Temple's bound with a proved gap for a 16-site piece of the square lattice in the Hubbard model

The sites, with one orbital each, lie on a square grid:

     1   2
     3   4   5   6
 7   8       9  10  11  12
13  14          15  16

The 19 nearest-neighbour bonds are 1–2, 3–4–5–6, 7–8, 9–10–11–12, 13–14, 15–16, 1–3, 2–4, 3–8, 5–9, 6–10, 7–13, 8–14, 10–15 and 11–16. The Hamiltonian is H = −t Σ hᵢⱼ + U Σ nᵢ↑nᵢ↓, where hᵢⱼ = Σσ (c†ᵢσ cⱼσ + h.c.) hops along a bond. Here t = 1 and U = 4, so energies are in units of t.

With five electrons and total spin 3/2, this finite lattice model has 24,752 multiplets, with energies E₀ ≤ E₁ ≤ …. We bound E₀ from both sides, using only products of the Hamiltonian with vectors.

Bounds are rounded outwards: lower ones (including Temple's ρ) down, and upper ones (the mean energies) up. Differences and percentages come from the printed numbers.

Temple's inequality says that a state with mean energy m and variance σ² gives E₀ ≥ m − σ²/(ρ − m), provided that m < ρ ≤ E₁. It follows from ⟨(H − E₀)(H − ρ)⟩ ≥ 0. A Ritz value for E₁ is an upper bound, so it can't serve as ρ. But the repulsion is positive, so no level Eⱼ falls as U grows, and at U = 0 all are known. The one-electron levels are ±2.5970, ±2.3524, ±1.9241, ±1.4891, ±0.6651, ±0.4828, ±0.3558 and 0 (twice). Listing their occupations from the lowest up, the free quartets begin:

level | occupations | energy
E₀ | 2111 | −10.9596
E₁ | 1211 | −10.7150
E₂ | 1121 | −10.2867
E₃ | 21101 | −10.1356
E₄ | 211001 | −9.9533
E₅ | 12101 | −9.8910

The free E₁ gives ρ = −10.716, but at U = 4 the best trial state has m = −10.2864102, which is above it. So start from E₃ ≥ −10.136 and raise U in steps, with the start and the steps planned from the numerical low spectrum up to the final U. Eⱼ ≥ x means that at most j levels lie below x, so finding i of them in a window under x leaves at most j − i below the window, there and at all larger U. Residuals verify each value to 10⁻⁴ (0.3 s in all, without the planning).

U | known | eigenvalues found below that | conclusion
0.6 | E₃ ≥ −10.136 | −10.1474 | E₂ ≥ −10.148
3.3 | E₂ ≥ −10.148 | −10.1559 | E₁ ≥ −10.156

So ρ = −10.156 is valid at U = 4, whereas such a chain from E₂ is estimated to end near −10.30. The trial states are Lanczos vectors grown from the free ground quartet, which has Σ⟨nᵢ↑nᵢ↓⟩ = 0.00590 + 0.00674 + 0.01542 + 0.02440 + 0.04535 + 2×0.02215 + 2×0.00168 + 0.00702 + 0.06735 + 0.03065 + 0.00129 + 0.00101 + 0.01181 + 0.01215 = 0.27675, and so m ≈ −10.9596 + 4×0.27675. The tridiagonal matrix begins with −9.85, −1.84, −3.73, −3.45, −2.91 on its diagonal and 1.79, 2.35, 2.54, 3.33 beside it. Lehmann's bound is Temple's for the vector of the same Krylov space that makes it highest. Widths are shares of the 0.434 that m gains in all.

Lanczos steps | m ≥ E₀ | σ² | ρ − m | Temple | width | Lehmann | width
0 | −9.852 | 3.20 | −0.304 | no bound | – | no bound | –
1 | −10.234 | 0.241 | 0.078 | −13.4 | 729% | −13.17 | 676%
2 | −10.274 | 0.0437 | 0.118 | −10.65 | 87% | −10.59 | 73%
3 | −10.282 | 0.0146 | 0.126 | −10.40 | 27% | −10.365 | 19%
4 | −10.2849 | 0.00454 | 0.1289 | −10.321 | 8.3% | −10.310 | 5.8%
6 | −10.2860 | 0.000824 | 0.1300 | −10.2924 | 1.5% | −10.2898 | 0.88%
8 | −10.28628 | 0.000257 | 0.13028 | −10.2883 | 0.47% | −10.28720 | 0.21%
10 | −10.28635 | 0.000102 | 0.13035 | −10.28714 | 0.18% | −10.28667 | 0.074%
12 | −10.28638 | 0.000040 | 0.13038 | −10.28669 | 0.071% | −10.28649 | 0.025%
15 | −10.286398 | 0.000025 | 0.130398 | −10.28659 | 0.044% | −10.286436 | 0.0088%
20 | −10.2864102 | 0.0000069 | 0.1304102 | −10.286464 | 0.012% | −10.286419 | 0.0020%

Taking E₀ ≈ −10.2864102, after two steps the upper bound is off by 0.012 and Temple's by 0.36. The inequality allows the admixed states to sit at ρ, 0.130 above E₀, while their typical excitation energy σ²/(m − E₀) is 0.0437/0.012 ≈ 3.6. The numerical E₁ ≈ −10.090 in place of ρ would narrow Temple's last bracket by a factor of 1.51. Temple's last bound is −10.286464, and Lehmann's best gives −10.286419 ≤ E₀ ≤ −10.2864102. This quartet is nondegenerate, with the next at least 0.1304102 higher.